Single positivity conditions for spinless fermions on a graph of seven sites and seven bonds

The c are fermion operators, and n = c†c. There are N particles. Enclose the lowest eigenvalue E₀ of
  (a) H = 3n₁n₂ + 4n₂n₃ + 4n₂n₄ + 3n₂n₅ + 3n₃n₄ + 4n₅n₆ + 4n₅n₇ + (c†₁c₂ − c†₂c₃ − c†₂c₄ − c†₂c₅ + c†₃c₄ + c†₅c₆ + c†₅c₇ + h.c.); N = 4
  (b) H = 6n₁n₂ + 6n₂n₃ + 6n₂n₄ + 3n₂n₅ + 3n₃n₄ + 3n₅n₆ + 3n₅n₇ − (c†₁c₂ − c†₂c₃ − c†₂c₄ − c†₂c₅ + c†₃c₄ + c†₅c₆ + c†₅c₇ + h.c.); N = 4

Bounds are rounded outwards (lower ones down, upper ones up). Percentages come from the rounded numbers as printed.

(a) H is unchanged by complex conjugation and the site permutations (3 4) and (6 7). Average the ground state over the group that these generate, and write ≃ between operators that then have equal means. Then H ≃ 2c†₁c₂ − 4c†₂c₃ − 2c†₂c₅ + 2c†₃c₄ + 4c†₅c₆ + 3n₁n₂ + 8n₂n₃ + 3n₂n₅ + 3n₃n₄ + 8n₅n₆. The aim is to write this as a constant plus positive multiples of operators P with ⟨P⟩ ≥ 0. Below, |A|² is A†A. The standard conditions D, Q and G are A†A for A made of cc, c†c† and c†c, while T1 and T2 are A†A + AA† for ccc and c†cc.

With inequalities on single sites and bonds, the operators are
  P₁ = Σn − 4 ≃ −4 + n₁ + n₂ + 2n₃ + n₅ + 2n₆ (mean 0)
  P₂ = (1 − n₁)(1 − n₂) = 1 − n₁ − n₂ + n₁n₂ (Q)
  P₃ = |n₁(1 − n₂) + c†₁c₂|² = n₁ + n₂ − 2n₁n₂ + (c†₁c₂ + h.c.) ≃ n₁ + n₂ + 2c†₁c₂ − 2n₁n₂
  P₄ = n₂n₃ (D)
  P₅ = (1 − n₂)(1 − n₃) = 1 − n₂ − n₃ + n₂n₃ (Q)
  P₆ = |n₂(1 − n₃) − c†₂c₃|² = n₂ + n₃ − 2n₂n₃ − (c†₂c₃ + h.c.) ≃ n₂ + n₃ − 2c†₂c₃ − 2n₂n₃
  P₇ = n₂n₅ (D)
  P₈ = |n₂(1 − n₅) − c†₂c₅|² = n₂ + n₅ − 2n₂n₅ − (c†₂c₅ + h.c.) ≃ n₂ + n₅ − 2c†₂c₅ − 2n₂n₅
  P₉ = n₃n₄ (D)
  P₁₀ = (1 − n₃)(1 − n₄) = 1 − n₃ − n₄ + n₃n₄ ≃ 1 − 2n₃ + n₃n₄ (Q)
  P₁₁ = |n₃(1 − n₄) + c†₃c₄|² = n₃ + n₄ − 2n₃n₄ + (c†₃c₄ + h.c.) ≃ 2n₃ + 2c†₃c₄ − 2n₃n₄
  P₁₂ = n₅n₆ (D)
  P₁₃ = (1 − n₅)(1 − n₆) = 1 − n₅ − n₆ + n₅n₆ (Q)
  P₁₄ = |2n₅(1 − n₆) + c†₅c₆|² = 4n₅ + n₆ − 5n₅n₆ + (2c†₅c₆ + h.c.) ≃ 4n₅ + n₆ + 4c†₅c₆ − 5n₅n₆
Then 2H ≃ 8P₁ + 10P₂ + 2P₃ + 18P₄ + 6P₅ + 4P₆ + 10P₇ + 2P₈ + P₉ + 9P₁₀ + 2P₁₁ + 8P₁₂ + 18P₁₃ + 2P₁₄ − 11, so E₀ ≥ −11/2 = −5.5.

Allowing triangles too, the new operators are
  P₁₅ = n₁n₂ (D)
  P₁₆ = |n₁(1 − n₂) + 2c†₁c₂|² = n₁ + 4n₂ − 5n₁n₂ + (2c†₁c₂ + h.c.) ≃ n₁ + 4n₂ + 4c†₁c₂ − 5n₁n₂
  P₁₇ = |n₅(1 − n₆) + c†₅c₆|² = n₅ + n₆ − 2n₅n₆ + (c†₅c₆ + h.c.) ≃ n₅ + n₆ + 2c†₅c₆ − 2n₅n₆
  P₁₈ = |2c₂ − c₃ − c₄|² = 4n₂ + n₃ + n₄ − (2c†₂c₃ + 2c†₂c₄ − c†₃c₄ + h.c.) ≃ 4n₂ + 2n₃ − 8c†₂c₃ + 2c†₃c₄
  P₁₉ = n₂n₃n₄ + (1 − n₂)(1 − n₃)(1 − n₄) = 1 − n₂ − n₃ − n₄ + n₂n₃ + n₂n₄ + n₃n₄ ≃ 1 − n₂ − 2n₃ + 2n₂n₃ + n₃n₄ (T1)
Then 6H ≃ 18P₁ + 22P₂ + 2P₃ + 30P₇ + 6P₈ + 3P₁₁ + 32P₁₂ + 44P₁₃ + 4P₁₄ + 10P₁₅ + 2P₁₆ + 4P₁₇ + 3P₁₈ + 24P₁₉ − 18, so E₀ ≥ −3.

For an upper bound, take the product (unnormalized; a ket lists its sites' occupations, and its own creation operators stand in the order of those sites):
  7|1010⟩ − 7|1001⟩ − 2|0110⟩ + 2|0101⟩ + |0011⟩ on sites 1, 2, 3 and 4, with ⟨c†₁c₂⟩ = −28/107, ⟨c†₂c₃⟩ = ⟨c†₂c₄⟩ = 2/107, ⟨c†₃c₄⟩ = −53/107, ⟨n₁n₂⟩ = 0, ⟨n₂n₃⟩ = ⟨n₂n₄⟩ = 4/107, ⟨n₂⟩ = 8/107, ⟨n₃n₄⟩ = 1/107
  |110⟩ − |101⟩ + 5|011⟩ on sites 5, 6 and 7, with ⟨c†₅c₆⟩ = ⟨c†₅c₇⟩ = −5/27, ⟨n₅⟩ = 2/27, ⟨n₅n₆⟩ = ⟨n₅n₇⟩ = 1/27
The blocks are created one after another. Between two of them, hopping has mean 0, and densities are independent. This gives 2·(−28/107) − 4·(2/107) + 2·(−53/107) + 4·(−5/27) = −6730/2889 from the hopping and 8·(4/107) + 3·(8/107)·(2/27) + 3·(1/107) + 8·(1/27) = 1849/2889 from the interaction. So ⟨H⟩ = −1627/963 ≤ −1.6895.

Hence −3 ≤ E₀ ≤ −1.6895, a gap of 56% of the energy that the trial state gains by hopping (2.330). Numerically (uncertified) E₀ ≈ −1.7184, so the lower bound has 98% of the slack.

(b) Average as before. Then H ≃ −2c†₁c₂ + 4c†₂c₃ + 2c†₂c₅ − 2c†₃c₄ − 4c†₅c₆ + 6n₁n₂ + 12n₂n₃ + 3n₂n₅ + 3n₃n₄ + 6n₅n₆.

With inequalities on single sites and bonds, the operators are
  P₁ = Σn − 4 ≃ −4 + n₁ + n₂ + 2n₃ + n₅ + 2n₆ (mean 0)
  P₂ = n₁n₂ (D)
  P₃ = (1 − n₁)(1 − n₂) = 1 − n₁ − n₂ + n₁n₂ (Q)
  P₄ = |n₁(1 − n₂) − c†₁c₂|² = n₁ + n₂ − 2n₁n₂ − (c†₁c₂ + h.c.) ≃ n₁ + n₂ − 2c†₁c₂ − 2n₁n₂
  P₅ = n₂n₃ (D)
  P₆ = (1 − n₂)(1 − n₃) = 1 − n₂ − n₃ + n₂n₃ (Q)
  P₇ = |n₂(1 − n₃) + c†₂c₃|² = n₂ + n₃ − 2n₂n₃ + (c†₂c₃ + h.c.) ≃ n₂ + n₃ + 2c†₂c₃ − 2n₂n₃
  P₈ = n₂n₅ (D)
  P₉ = |n₂(1 − n₅) + c†₂c₅|² = n₂ + n₅ − 2n₂n₅ + (c†₂c₅ + h.c.) ≃ n₂ + n₅ + 2c†₂c₅ − 2n₂n₅
  P₁₀ = |n₂(1 − n₅) + 2c†₂c₅|² = n₂ + 4n₅ − 5n₂n₅ + (2c†₂c₅ + h.c.) ≃ n₂ + 4n₅ + 4c†₂c₅ − 5n₂n₅
  P₁₁ = (1 − n₃)(1 − n₄) = 1 − n₃ − n₄ + n₃n₄ ≃ 1 − 2n₃ + n₃n₄ (Q)
  P₁₂ = |n₃(1 − n₄) − c†₃c₄|² = n₃ + n₄ − 2n₃n₄ − (c†₃c₄ + h.c.) ≃ 2n₃ − 2c†₃c₄ − 2n₃n₄
  P₁₃ = n₅n₆ (D)
  P₁₄ = (1 − n₅)(1 − n₆) = 1 − n₅ − n₆ + n₅n₆ (Q)
  P₁₅ = |2n₅(1 − n₆) − c†₅c₆|² = 4n₅ + n₆ − 5n₅n₆ − (2c†₅c₆ + h.c.) ≃ 4n₅ + n₆ − 4c†₅c₆ − 5n₅n₆
Then 5H ≃ 22P₁ + 13P₂ + 27P₃ + 5P₄ + 66P₅ + 14P₆ + 10P₇ + 26P₈ + 3P₉ + P₁₀ + 25P₁₁ + 5P₁₂ + 6P₁₃ + 49P₁₄ + 5P₁₅ − 27, so E₀ ≥ −27/5 = −5.4.

Allowing triangles too, the new operators are
  P₁₆ = |n₁(1 − n₂) − 2c†₁c₂|² = n₁ + 4n₂ − 5n₁n₂ − (2c†₁c₂ + h.c.) ≃ n₁ + 4n₂ − 4c†₁c₂ − 5n₁n₂
  P₁₇ = |c†₂ − 2c†₃ − 2c†₄|² = 9 − n₂ − 4n₃ − 4n₄ + (2c†₂c₃ + 2c†₂c₄ − 4c†₃c₄ + h.c.) ≃ 9 − n₂ − 8n₃ + 8c†₂c₃ − 8c†₃c₄
  P₁₈ = |2c₂ + c₃ + c₄|² = 4n₂ + n₃ + n₄ + (2c†₂c₃ + 2c†₂c₄ + c†₃c₄ + h.c.) ≃ 4n₂ + 2n₃ + 8c†₂c₃ + 2c†₃c₄
  P₁₉ = n₂n₃n₄ + (1 − n₂)(1 − n₃)(1 − n₄) = 1 − n₂ − n₃ − n₄ + n₂n₃ + n₂n₄ + n₃n₄ ≃ 1 − n₂ − 2n₃ + 2n₂n₃ + n₃n₄ (T1)
Then 10H ≃ 40P₁ + 40P₂ + 45P₃ + 60P₅ + 50P₈ + 10P₉ + 20P₁₃ + 90P₁₄ + 10P₁₅ + 5P₁₆ + 3P₁₇ + 2P₁₈ + 30P₁₉ − 32, so E₀ ≥ −16/5 = −3.2.

For an upper bound, take the product:
  2|1100⟩ − 7|1010⟩ − 7|1001⟩ − |0110⟩ − |0101⟩ on sites 1, 2, 3 and 4, with ⟨c†₁c₂⟩ = 7/52, ⟨c†₂c₃⟩ = ⟨c†₂c₄⟩ = −7/52, ⟨c†₃c₄⟩ = 25/52, ⟨n₁n₂⟩ = 1/26, ⟨n₂n₃⟩ = ⟨n₂n₄⟩ = 1/104, ⟨n₂⟩ = 3/52, ⟨n₃n₄⟩ = 0
  |110⟩ − |101⟩ − 4|011⟩ on sites 5, 6 and 7, with ⟨c†₅c₆⟩ = ⟨c†₅c₇⟩ = 2/9, ⟨n₅⟩ = 1/9, ⟨n₅n₆⟩ = ⟨n₅n₇⟩ = 1/18
This gives −2·(7/52) + 4·(−7/52) − 2·(25/52) − 4·(2/9) = −311/117 from the hopping and 6·(1/26) + 12·(1/104) + 3·(3/52)·(1/9) + 6·(1/18) = 109/156 from the interaction. So ⟨H⟩ = −917/468 ≤ −1.9594.

Hence −3.2 ≤ E₀ ≤ −1.9594, a gap of 47% of the energy that the trial state gains by hopping (2.658). Numerically E₀ ≈ −1.9848, so the lower bound has 98% of the slack.